Two-dimensional OH⁸⁺ at a bond length of 0.05: a lower bound from the local energy, built term by term

An electron moves in the xz plane around two fixed nuclei on the z axis: A, of charge 8, at z = −0.025, and B, of charge 1, at z = 0.025. Its distances are a from A and b from B. E is the ground-state energy. In atomic units, without the constant Coulomb energy between A and B,
  H = −∇²/2 + V, with V = −8/a − 1/b.
A large variational calculation gives E ≈ −148.135 (computed), and the continuum starts at 0. The task is to prove a lower bound without a basis set.

Use the elliptic coordinates λ = 20(a + b) and μ = 20(a − b), and let p = λ² − μ², so that λ ≥ 1, −1 ≤ μ ≤ 1 and V = 280μ/p − 360λ/p. The lowest state is unique and has no nodes, so it is a function of λ and μ. With Δ = ∇²,
  |∇λ|² = 1600(λ² − 1)/p, |∇μ|² = 1600(1 − μ²)/p, ∇λ·∇μ = 0, Δλ = 1600λ/p, Δμ = −1600μ/p.

The local energy of φ = exp(−S) is
  W = Hφ/φ = V + ΔS/2 − |∇S|²/2.
For any state ψ of this form, integration by parts gives ⟨ψ|H − W|ψ⟩ = ∫|∇ψ − ψ∇φ/φ|²/2 ≥ 0, so E ≥ inf W (Barta's inequality). Here S must be finite inside the region. It may have cusps, but no kink across a line, which would add a delta function to W. W is concave in the coefficients of S, so optimizing them is a convex problem with one constraint for each configuration, and only a few constraints are active. Adding a multiple of f to S changes W at the rate Δf/2 − ∇S·∇f. It can raise the best bound by at most its coefficient times the sum of these rates, weighted by the active constraints' Lagrange multipliers. Limits are for ε → 0⁺. Where W diverges, the constraint is that its leading coefficient is not negative, and the rates are those of that coefficient. The rates use the printed coefficients. Multipliers and optimized values are only computed. The multipliers add up to 1, apart from those where W diverges, and negligible ones are left out. “Proved” means that W ≥ the bound, with its denominators cleared, was verified rigorously for all configurations by Bernstein subdivision. Proved bounds are rounded down, and the gaps and their percentages come from the bounds and E as printed.

Start with S = αλ + βμ, for which
  W = −800α²(λ² − 1)/p − 800β²(1 − μ²)/p + 40(20α − 9)λ/p + 40(7 − 20β)μ/p.
With β = 0.35 and α = 0.45, E ≥ −162 is proved, which leaves a gap of 14 to the computed E.
At the optimum, the active constraints are:
  (1) λ = 6, μ = 1 (on the axis, 0.13 from B): W = −800α² + 960α/7 − 160β/7 − 376/7, multiplier 1
  (2) λ = 1, μ = ε − 1 (at A): εW → 400α + 400β − 320, multiplier 0.76
  (3) λ = 1 + ε, μ = 1 (at B): εW → 400α − 400β − 40, multiplier 0.7
Constraint (1) lies on μ = 1, where
  W = −800α² + 40(7 − 20β)/(λ² − 1) + 40(20α − 9)λ/(λ² − 1).

Each new term comes from a scan of simple ones, with constants sized from the variational wave function. Every candidate in turn is added, with all the coefficients roughly optimized, and one is picked by how much of the gap it closes, with a penalty for a long Δf. The other candidates shown are sampled afterwards, favouring those that gain, but leaving out any that beat it or nearly tie. Pairs of the candidates shown are tried too, though some may be skipped. A pair is kept only if it looks clearly better than those tried that include the term picked and have no tiny coefficient. The search also tries dropping a term that it added earlier, or changing any constant in it. These tries are reported only when they are adopted.

Round 1. About 45 candidates are tried for a term γf, including these:
  f = μ⁴/λ², Δf = 9600(2μ²/λ² − μ⁴/λ⁴ − 2μ⁴/λ²)/p.
  f = ln(3 + λ²), Δf = (3200(2λ² − 1)/(3 + λ²) + 6400(λ² − λ⁴)/(3 + λ²)²)/p.
  f = μ²/λ, Δf = 1600(2/λ − 2μ²/λ³ − 3μ²/λ)/p.
  f = 1/(6 − μ), Δf = (3200(1 − μ²)/(6 − μ)³ − 1600μ/(6 − μ)²)/p.
  f = ln(2 + λ + μ), Δf = 3200/((2 + λ + μ)²(λ + μ)).
  f = μ²/(2 + μ²), Δf = 6400(2 − 7μ² + 2μ⁴)/((2 + μ²)³(λ² − μ²)).
One more from the sample is left out, because its weighted sum of rates is unreliable.
With all the coefficients optimized again:
  f | rates at (1), (2), (3) | weighted sum | best γ | bound
  μ⁴/λ² | 6.6, −2400, −2400 | −3500 | no gain (meaning under about 1% of what is left to gain)
  ln(3 + λ²) | −210, 200, 200 | 82 | no gain
  μ²/λ | 16, −1200, −1200 | −1700 | −0.024 | −158.1
  1/(6 − μ) | −0.91, 8.2, −16 | −5.9 | −3.2 | −149.8
  ln(2 + λ + μ) | −77, 400, 0 | 230 | no gain
  μ²/(2 + μ²) | −10, −180, −180 | −270 | −0.047 | −153.4
Keep 1/(6 − μ), so that S = αλ + βμ + γ/(6 − μ).
With γ = −3.2, β = 0.4455 and α = 0.424, E ≥ −149.79 is proved, which leaves a gap of 1.7.
At the optimum, the active constraints are:
  (1) λ = 1.75, μ = −0.84 (0.023 from A): multiplier 0.58
  (2) λ = 1.75, μ = 0.51 (0.031 from B): multiplier 0.42

Round 2. About 45 candidates are tried for a term δf, including these:
  f = μ⁴/λ².
  f = ln(1 + λ), Δf = (1600λ/(1 + λ) − 1600(λ² − 1)/(1 + λ)²)/p.
  f = μ⁴, Δf = 6400(3μ² − 4μ⁴)/p.
  f = μ²/λ.
  f = μ²/(2 + μ²).
  f = ln(λ), Δf = 1600/(λ²p).
With all the coefficients optimized again:
  f | rates at (1), (2) | weighted sum | best δ | bound
  μ⁴/λ² | 340, 190 | 280 | 0.00075 | −149.72
  ln(1 + λ) | −92, −78 | −86 | −0.018 | −148.27
  μ⁴ | 350, 510 | 420 | no gain
  μ²/λ | 97, 130 | 110 | 0.0019 | −149.66
  μ²/(2 + μ²) | −99, −26 | −68 | −0.00048 | −149.75
  ln(λ) | −230, −190 | −210 | −0.0066 | −148.56
Keep ln(1 + λ), so that S = αλ + βμ + γ/(6 − μ) + δ ln(1 + λ).
With δ = −0.018, γ = −3.1, β = 0.44257 and α = 0.42974, E ≥ −148.27 is proved, which leaves a gap of 0.14.
At the optimum, the active constraints are:
  (1) λ = 2.5, μ = 0.5 (0.050 from B): multiplier 0.892
  (2) λ = 1, μ = −0.85 (between A and B, 0.0038 from A): multiplier 0.08
  (3) λ = 1, μ = 0.5 (between A and B, 0.013 from B): multiplier 0.02
  (4) λ = 2.5, μ = −0.9 (0.040 from A): multiplier 0.008
Constraint (2) lies on λ = 1, where
  W = 40(20α + 10δ − 9)/(1 − μ²) + 40(7 − 20β)μ/(1 − μ²) − 800γμ/((1 − μ²)(6 − μ)²) + 1600γ/(6 − μ)³ − 800(β + γ/(6 − μ)²)².

Round 3. About 40 candidates are tried for a term ηf, including these:
  f = 1/λ, Δf = 1600(1/λ − 2/λ³)/p.
  f = ln(2 + μ²), Δf = (3200(1 − 2μ²)/(2 + μ²) + 6400(μ⁴ − μ²)/(2 + μ²)²)/p.
  f = 1/(2 − μ), Δf = (3200(1 − μ²)/(2 − μ)³ − 1600μ/(2 − μ)²)/p.
One more from the sample is left out, because its weighted sum of rates is unreliable.
With all the coefficients optimized again:
  f | rates at (1), (2), (3), (4) | weighted sum | best η | bound
  1/λ | 130, −2900, −1100, 140 | −140 | −0.00035 | −148.236
  ln(2 + μ²) | 9.3, −880, 74, −63 | −61 | −0.0013 | −148.221
  1/(2 − μ) | −0.60, 300, −4.8, 16 | 23 | 0.0028 | −148.214
Keep 1/(2 − μ), so that S = αλ + βμ + γ/(6 − μ) + δ ln(1 + λ) + η/(2 − μ).
With η = 0.0028, δ = −0.018, γ = −3.134, β = 0.44318 and α = 0.42962, E ≥ −148.218 is proved, which leaves a gap of 0.083.
At the optimum, the active constraints are:
  (1) λ = 2.51, μ = 0.64 (0.047 from B): multiplier 0.5991
  (2) λ = 2.51, μ = −0.73 (0.045 from A): multiplier 0.15
  (3) λ = 1, μ = −0.74 (between A and B, 0.0065 from A): multiplier 0.13
  (4) λ = 2.54, μ = 1 (on the axis, 0.039 from B): multiplier 0.12
  (5) λ = 1, μ = 0.6 (between A and B, 0.010 from B): multiplier 0.0009

Round 4. About 35 candidates are tried for a term ζf, including these:
  f = μ²/(2 + μ²).
  f = μ⁴/λ².
  f = ln(10 + λ − μ), Δf = 16000/((10 + λ − μ)²(λ − μ)).
  f = 1/λ.
  f = ln(3 + λ²).
  f = μ⁵, Δf = 8000(4μ³ − 5μ⁵)/p.
With all the coefficients optimized again:
  f | rates at (1), (2), (3), (4), (5) | weighted sum | best ζ | bound
  μ²/(2 + μ²) | −44, −18, −250, −65, −330 | −70 | −0.00043 | −148.187
  μ⁴/λ² | 63, 94, 3000, 62, 2000 | 450 | 0.000033 | −148.206
  ln(10 + λ − μ) | −17, −29, 84, −20, 240 | −5.8 | no gain
  1/λ | 130, 140, −1800, 150, −1300 | −120 | −0.00035 | −148.183
  ln(3 + λ²) | −200, −210, 880, −230, 630 | −64 | −0.00081 | −148.170
  μ⁵ | 300, −430, −5400, −730, 2600 | −670 | −0.000032 | −148.196
Keep ln(3 + λ²), so that S = αλ + βμ + γ/(6 − μ) + δ ln(1 + λ) + η/(2 − μ) + ζ ln(3 + λ²).
With ζ = −0.0008, η = 0.0028, δ = −0.01807, γ = −3.131, β = 0.443084 and α = 0.43008, E ≥ −148.172 is proved, which leaves a gap of 0.037.
At the optimum, the active constraints are:
  (1) λ = 1.62, μ = −0.74 (0.022 from A): multiplier 0.44
  (2) λ = 3.96, μ = 0.64 (0.083 from B): multiplier 0.39
  (3) λ = 1, μ = −0.74 (between A and B, 0.0065 from A): multiplier 0.05
  (4) λ = 1, μ = 0.64 (between A and B, 0.0090 from B): multiplier 0.05
  (5) λ = 4, μ = −0.7 (0.083 from A): multiplier 0.04
  (6) λ = 4, μ = 1 (on the axis, 0.075 from B): multiplier 0.03
  (7) λ = 1 + ε, μ = 1 (at B): εW → 400α − 400β − 16γ + 200δ + 200ζ − 400η − 40, multiplier 0.042

Round 5. About 35 candidates are tried for a term κf, including these:
  f = μ⁶, Δf = 9600(5μ⁴ − 6μ⁶)/p.
  f = μ/(1 + λ), Δf = −4800μ/((1 + λ)²(λ² − μ²)).
  f = μ⁴/λ².
  f = λ², Δf = 3200(2λ² − 1)/p. It makes ε²W → −3200κ² at λ = 1/ε + 1, μ = 0, so κ = 0.
  f = μ²/(2 + μ²).
  f = ln(2 + μ²).
With all the coefficients optimized again:
  f | best κ | bound
  μ⁶ | 0.000021 | −148.154
  μ/(1 + λ) | no gain
  μ⁴/λ² | 0.000032 | −148.163
  μ²/(2 + μ²) | −0.00042 | −148.143
  ln(2 + μ²) | −0.00083 | −148.142
Keep ln(2 + μ²), so that S = αλ + βμ + γ/(6 − μ) + δ ln(1 + λ) + η/(2 − μ) + ζ ln(3 + λ²) + κ ln(2 + μ²).
With κ = −0.00083, ζ = −0.0008, η = 0.00188, δ = −0.018107, γ = −3.0325, β = 0.440555 and α = 0.4300352, E ≥ −148.1425 is proved, which leaves a gap of 0.0075.

In all, S = 0.4300352λ + 0.440555μ − 3.0325/(6 − μ) − 0.018107 ln(1 + λ) + 0.00188/(2 − μ) − 0.0008 ln(3 + λ²) − 0.00083 ln(2 + μ²)
gives E ≥ −148.1425. The gap is 0.054% of the first one, and 0.0051% of the binding energy. Optimized, all the terms give −148.1423, and leaving out one that was added earlier would give:
  without 1/(6 − μ): −149.05
  without ln(1 + λ): −149.68
  without 1/(2 − μ): −148.177
  without ln(3 + λ²): −148.186